Two-mode Rabi model with a Stark term and a Kerr term: which of two sectors lies lower

A doublet (σz = ±1, σ₊ = σ₋† = |↑⟩⟨↓|) couples to untruncated oscillators a and b. In units of a's quantum,
H = a†a + 0.75b†b + 1.5σz + 0.25σz a†a + 0.05a†²a² + 0.25(ab + a†b†)(σ₊ + σ₋).
E₁ is the lowest energy among the states that H connects to |0,0,↓⟩ (no quanta in a, none in b), and E₂ the same for |0,0,↑⟩. Enclose E₂ − E₁.

Bounds are rounded outwards (lower ones down, upper ones up), and pivots are rounded down. Gaps come from the printed numbers.

First sector. abσ₊ annihilates |0,0,↓⟩, and a†b†σ₊ and a†b†σ₋ alternately generate |0,0,↓⟩, |1,1,↑⟩, |2,2,↓⟩, |3,3,↑⟩, |4,4,↓⟩, …. In this chain d(n) = ⟨n|H|n⟩ and β(n) = ⟨n−1|H|n⟩², counting sites from 0.
|2j,2j,↓⟩: d(2j) = 2j + 0.75(2j) − 1.5 − 0.25(2j) + 0.05(2j)(2j−1) = 0.2j² + 2.9j − 1.5, β(2j) = 0.0625(2j)².
|2j+1,2j+1,↑⟩: d(2j+1) = (2j+1) + 0.75(2j+1) + 1.5 + 0.25(2j+1) + 0.05(2j+1)(2j) = 0.2j² + 4.1j + 3.5, β(2j+1) = 0.0625(2j+1)².
Thus d = −1.5, 3.5, 1.6, 7.8, 5.1, 12.5, 9, 17.6, … and β = 0, 0.0625, 0.25, 0.5625, 1, 1.5625, 2.25, 3.0625, ….

Second sector. abσ₋ annihilates |0,0,↑⟩, and a†b†σ₋ and a†b†σ₊ alternately generate |0,0,↑⟩, |1,1,↓⟩, |2,2,↑⟩, |3,3,↓⟩, |4,4,↑⟩, ….
|2j,2j,↑⟩: d(2j) = 2j + 0.75(2j) + 1.5 + 0.25(2j) + 0.05(2j)(2j−1) = 0.2j² + 3.9j + 1.5, β(2j) = 0.0625(2j)².
|2j+1,2j+1,↓⟩: d(2j+1) = (2j+1) + 0.75(2j+1) − 1.5 − 0.25(2j+1) + 0.05(2j+1)(2j) = 0.2j² + 3.1j, β(2j+1) = 0.0625(2j+1)².
Thus d = 1.5, 0, 5.6, 3.3, 10.1, 7, 15, 11.1, … and β = 0, 0.0625, 0.25, 0.5625, 1, 1.5625, 2.25, 3.0625, ….

In the first sector, ψ = (20, −1) has Σψ² = 401 and Σdψ² = −600 + 3.5 = −596.5, and the links subtract 2(20√0.0625) ≥ 10, so ⟨H⟩ ≤ (−596.5 − 10)/401 ≤ −1.512. For any weight q > 0, a link can lower the energy by at most qψ(n)² + (β/q)ψ(n−1)², by a completed square. So H ≥ diag R, with R(n) = d(n) − q(n) − β(n+1)/q(n+1) and q(0) = 0. In the second sector, q(2j) = 2j and q(2j+1) = 2j+1 give
R(2j) = 0.2j² + 3.9j + 1.5 − 2j − 0.0625(2j+1) = 0.2j² + 1.775j + 1.4375,
R(2j+1) = 0.2j² + 3.1j − (2j+1) − 0.0625(2j+2) = 0.2j² + 0.975j − 1.125.
Beyond site 3, R(n) ≥ R(5) = 1.625 ≥ x = −0.086, so there the pivots of H − x, eliminated inwards by p(n) = d(n) − x − β(n+1)/p(n+1), are at least q(n). From q(4) = 4, rounding down:
p(3): 3.386 − 1/4 → 3.136
p(2): 5.686 − 0.5625/3.136 → 5.506
p(1): 0.086 − 0.25/5.506 → 0.04
p(0): 1.586 − 0.0625/0.04 → 0.023
All are positive, so E₂ ≥ −0.086 > −1.512 ≥ E₁.

Conversely, for E₂, ψ = (8, −50, 5, −1) has Σψ² = 2590 and Σdψ² = 96 + 140 + 3.3 = 239.3, and the links subtract 2(400√0.0625 + 250√0.25 + 5√0.5625) ≥ 457.5, so ⟨H⟩ ≤ (239.3 − 457.5)/2590 ≤ −0.084. For E₁, q(2j) = 1.25(2j) and q(2j+1) = 2.5(2j+1) give
R(2j) = 0.2j² + 2.9j − 1.5 − 1.25(2j) − 0.025(2j+1) = 0.2j² + 0.35j − 1.525,
R(2j+1) = 0.2j² + 4.1j + 3.5 − 2.5(2j+1) − 0.05(2j+2) = 0.2j² − j + 0.9.
Beyond site 3, R(n) ≥ R(5) = −0.3 ≥ x = −1.514, and from q(4) = 5:
p(3): 9.314 − 1/5 → 9.114
p(2): 3.114 − 0.5625/9.114 → 3.052
p(1): 5.014 − 0.25/3.052 → 4.932
p(0): 0.014 − 0.0625/4.932 → 0.001
Hence 1.426 ≤ E₂ − E₁ ≤ −0.084 + 1.514 = 1.43.

With more digits, and the two gaps' sum relative to the splitting of about 1.43:
last site kept | E₁ | E₂ | both gaps/splitting | decided | time
1 | [−1.51273, −1.51246] | [−0.17, −0.04] | 0.091 | yes | 7 ms
2 | [−1.5126766, −1.5126714] | [−0.0850, −0.0834] | 0.0011 | yes | 7 ms
3 | [−1.512675598, −1.512675506] | [−0.08485, −0.08474] | 7.7e-5 | yes | 7 ms
So 1.42782 ≤ E₂ − E₁ ≤ 1.42794 from the last row, against 1.5 without the coupling. The last row's upper states have ⟨a†a⟩ ≈ 0.00270, ⟨b†b⟩ ≈ 0.00270 and ⟨σz⟩ ≈ −0.995, against ⟨a†a⟩ ≈ 0.985, ⟨b†b⟩ ≈ 0.985 and ⟨σz⟩ ≈ −0.936 (uncertified).

With the couplings scaled by λ:
λ | E₂ − E₁
0.25 | [1.49, 1.50]
0.5 | [1.48, 1.49]
0.75 | [1.45, 1.46]
1 | [1.42, 1.43]
1.25 | [1.38, 1.39]
1.5 | [1.34, 1.35]
2 | [1.22, 1.23]